The Hartree–Fock weight in SeF, from energy moments

SeF has a bond of 1.75 Å, with z pointing from Se to F. Ĥ is the Coulomb Hamiltonian of 9 electrons (34 more are frozen) in 9 orbitals: 4π⁴ 10σ² 5π³ of Hartree–Fock (ROHF) in cc-pVTZ, and the 4 virtual combinations with the largest summed exchange integrals with them. Its rounded integrals define a finite-basis problem, not the continuum one. Energies are in mEh, with totals counted from E(ROHF) = −2499.319 Eh. The spin-averaged Fock levels are 4π −672/−663, 10σ −627 (58% on F), 5π −374/−220, 6π 3318/3377 and 2δ 5771. Percentages are uncertified weights of orbitals on atoms and, below, of vectors in excitations i → a of the ROHF determinant (only the largest are listed).

ψ is the lowest of 2212 ²B₂ states (in C₂v), with energy E₀. Bound w = |⟨Φ|ψ⟩|², for the ROHF determinant Φ, from its Lanczos coefficients a_k (diagonal) and b_k, which encode its energy moments, and a sharp floor under the second level. Bounds are rounded outwards. Widths are taken from the printed bounds; other table entries, intermediate steps and diagnostics use unrounded values.

As exceptions, (V/D)², the share of the variance and the share of the slack come from the printed numbers.

The second ²B₂ level (99% 4π → 5π), rounded down, is β = 322. A verified Cholesky factorization of Ĥ − β plus a rank-one term proves that only ψ lies below it (this step needs the whole matrix, and is not timed below). So w is Φ's whole weight below 322. These are the heaviest excitations in ψ, each with the norm V and mean energy D of its part of ĤΦ, and the first-order weight (V/D)² (all uncertified):
excitation | coupling V | energy D | (V/D)² | weight in ψ
4π² → 6π² | 433 | 7349 | 0.0035 | 0.0035
4π² → 2δ² | 391 | 11918 | 0.0011 | 0.0010
4π 5π → 6π² | 146 | 7346 | 0.00040 | 0.00041
4π² → 5π 6π | 75 | 3920 | 0.00037 | 0.00034
4π → 6π | 31 | 3206 | 9.3×10⁻⁵ | 0.00011

Their V² make up 93% of the variance, b₁² = 629.05². With a₁ = 0, Cantelli's inequality gives w ≥ 322²/(322² + 629.05²) ≈ 0.207. Next, a₂ = 9339.10, so the Ritz values are 4669.55 ∓ √(4669.55² + 629.05²) = −42.18 and 9381.28. As E₀ is below the first, averaging (Ĥ − 9381.28)² in Φ gives w ≤ (629.05² + 9381.28²)/9423.46² ≈ 0.996 (Gauss). For the other side, the pivots of the Lanczos matrix minus β start from d₁ = −322, with d₂ = 9339.10 − 322 + 629.05²/322 = 10246.0. Closing the chain with a* = β + b₂²/d₂ = 322 + 2483.79²/10246.0 = 924.1 makes β an eigenvalue, with the levels −113, 322 and 10054.2 (Gauss–Radau) and the lowest eigenvector (1, −0.1796, 0.4300). No spectrum with these moments has less weight below β (Chebyshev–Markov–Stieltjes), so w ≥ 1/(1 + 0.1796² + 0.4300²) ≈ 0.821.

Repeating this for 10 steps (48 ms to find a_k and b_k), the lowest levels also enclose E₀ (Lehmann, Ritz). The last column uses the uncertified w = 0.994304:
k | a_k | b_k | d_k | a* | E₀ ≥ | E₀ ≤ | w ≥ | w ≤ | width/(1 − w)
1 | 0 | 629 | −322 | −907 | −1229.0 | 0 | 0.207 | 1 | 140
2 | 9339 | 2484 | 10246 | 924 | −113.0 | −42.1 | 0.821 | 0.996 | 31
3 | 9926 | 2955 | 9002 | 1292 | −52.0 | −45.1 | 0.973 | 0.995 | 3.9
4 | 15906 | 7451 | 14614 | 4121 | −46.8 | −45.3 | 0.9897 | 0.9945 | 0.84
5 | 11071 | 4777 | 6950 | 3606 | −45.92 | −45.42 | 0.9926 | 0.9944 | 0.32
6 | 15942 | 4365 | 12337 | 1866 | −45.517 | −45.442 | 0.99408 | 0.99438 | 0.053
7 | 14470 | 10066 | 12604 | 8361 | −45.476 | −45.444 | 0.99424 | 0.99437 | 0.023
8 | 17718 | 9895 | 9356 | 10787 | −45.466 | −45.446 | 0.994289 | 0.994367 | 0.014
9 | 15286 | 6613 | 4499 | 10042 | −45.463 | −45.450 | 0.994299 | 0.994360 | 0.011
10 | 14176 | 7934 | 4134 | 15546 | −45.4621 | −45.4544 | 0.994301 | 0.994345 | 0.0077

At k = 3, 97% of the slack is in the lower bound, whose spectrum puts 0.021 at 322. The true second level has 7.2×10⁻⁵, and the heaviest excited levels have 0.00061 at 7173 (61% 4π 5π → 6π²), 0.00059 at 7230 (44% 4π 5π → 6π²) and 0.0014 at 7382 (50% 4π² → 6π²), uncertified. Lowering β to 138 or 28 would leave w ≥ 0.920 or 0.667. Knowing E₀ = −45.46 would give Eckart's w ≥ 322/367.46 ≈ 0.876, and Gordon's w ≤ 1/(1 + (45.46/629.05)²) ≈ 0.995, and then [0.9859, 0.9945] at k = 2, [0.99355, 0.99439] at k = 3 and [0.99402, 0.99436] at k = 4.